Local energies of the spin-(½, ½, 1) XX chain of linked triangles with single-ion anisotropy

Each cell n ∈ ℤ has spins aₙ, bₙ and cₙ of lengths ½, ½ and 1 (ħ = 1), and

H = Σₙ [aˣₙbˣₙ + aʸₙbʸₙ + bˣₙcˣₙ + bʸₙcʸₙ + aˣₙcˣₙ + aʸₙcʸₙ + 0.25 (cˣₙaˣₙ₊₁ + cʸₙaʸₙ₊₁) − 0.25 (cᶻₙ)²].

Bound the ground-state energy per cell, e, by Barta's inequality with Jastrow functions.

Bounds are rounded outwards (lower ones down, upper ones up). Gaps come from the printed bounds.

No pattern of turns by π about z, repeating every one or two cells, makes all off-diagonal elements negative. So replace each by minus its size, which gives an energy e′ ≤ e. The gaps below include e − e′. The ground state is then nonnegative, so for any ψ > 0, e′ is an average of the local energy Hψ/ψ per cell over configurations, and at least its minimum. For spins of length s and z component m, put ψ = φ Π √binomial(2s, s + m). A step from m to m ± 1 then contributes s ∓ m in place of a square root. A pattern lists the sites in the order a₁, b₁, c₁, a₂, … and repeats. In patterns, +, 0 and − are m = 1, 0 and −1.

For φ = 1 the local energy is −0.25 on ↑↑+, −1.125 on ↑↑0, −2.5 on ↑↑−, −1.75 on ↑↓+ and −2 on ↑↓−, and a search of all patterns finds nothing lower than −2.5.

For φ = Πₙ u^((cᶻₙ)²), lowering aᶻₙ and raising bᶻₙ multiplies φ by 1; lowering bᶻₙ and raising cᶻₙ, by u^(2cᶻₙ + 1); lowering aᶻₙ and raising cᶻₙ, by u^(2cᶻₙ + 1); lowering cᶻₙ and raising aᶻₙ₊₁, by u^(−2cᶻₙ + 1) (with the values before the move).

pattern | local energy | at u = 4/3
↑↑+ | −0.25 | −0.2500
↑↑0 | −1.125u | −1.5000
↑↑− | −0.25 − 2.25u⁻¹ | −1.9375
↑↓+ | −0.75 − u⁻¹ | −1.5000
↑↓0 | −0.5 − 1.125u | −2.0000
↑↓− | −0.75 − 1.25u⁻¹ | −1.6875

Each piece of the local energy depends on at most three consecutive spins, so a configuration is a path through overlapping words, and the lowest is a cycle. The table shows a few, including the lowest from a search of them all, the pattern ↑↓0, so e ≥ −2.

A matrix-product state of bond dimension 32 gives e ≤ −1.3604. Each row below optimizes one factor for every product of z components of its type and of even degree. Distances count places in the order above. The factors printed above were simplified, so a row of the same type can do better. A gap is the distance to −1.3604 as a fraction of that bound's depth below the infinite-temperature energy of −1/6.

products | factors | e ≥ | gap | some lowest patterns | time
one site | 1 | −1.971 | 51% | ↑↑−, ↑↓0, ↓↓+ | 0.01 s
pairs, distance ≤ 1 | 4 | −1.930 | 48% | ↑↑−, ↑↓0, ↓↓+ | 0.02 s
pairs, distance ≤ 2 | 7 | −1.861 | 42% | ↑↑−, ↓↓+, ↑↑+↓↓− | 0.03 s
pairs, distance ≤ 3 | 10 | −1.861 | 42% | ↑↑−, ↑↓0, ↓↑0 | 0.08 s
pairs, distance ≤ 4 | 13 | −1.859 | 42% | ↑↓0, ↓↑0, ↑↑+↓↓− | 0.3 s
degree ≤ 4, distance ≤ 2 | 10 | −1.844 | 41% | ↑↓0, ↓↑0, ↓↓+ | 0.06 s
degree ≤ 4, distance ≤ 3 | 23 | −1.839 | 40% | ↑↑−, ↑↓0, ↓↑0 | 0.4 s

So local energies and that state give −1.839 ≤ e ≤ −1.3604. The lower bound comes from the optimized factors of the row “degree ≤ 4, distance ≤ 3”, by a separate certificate that is not printed. For comparison, locally translation-invariant density matrices on eight spins give e ≥ −1.3631 (2 s), a gap of 0.0027, which is 177 times narrower than the 0.4786 of local energies. Altogether, with those density matrices, −1.3631 ≤ e ≤ −1.3604.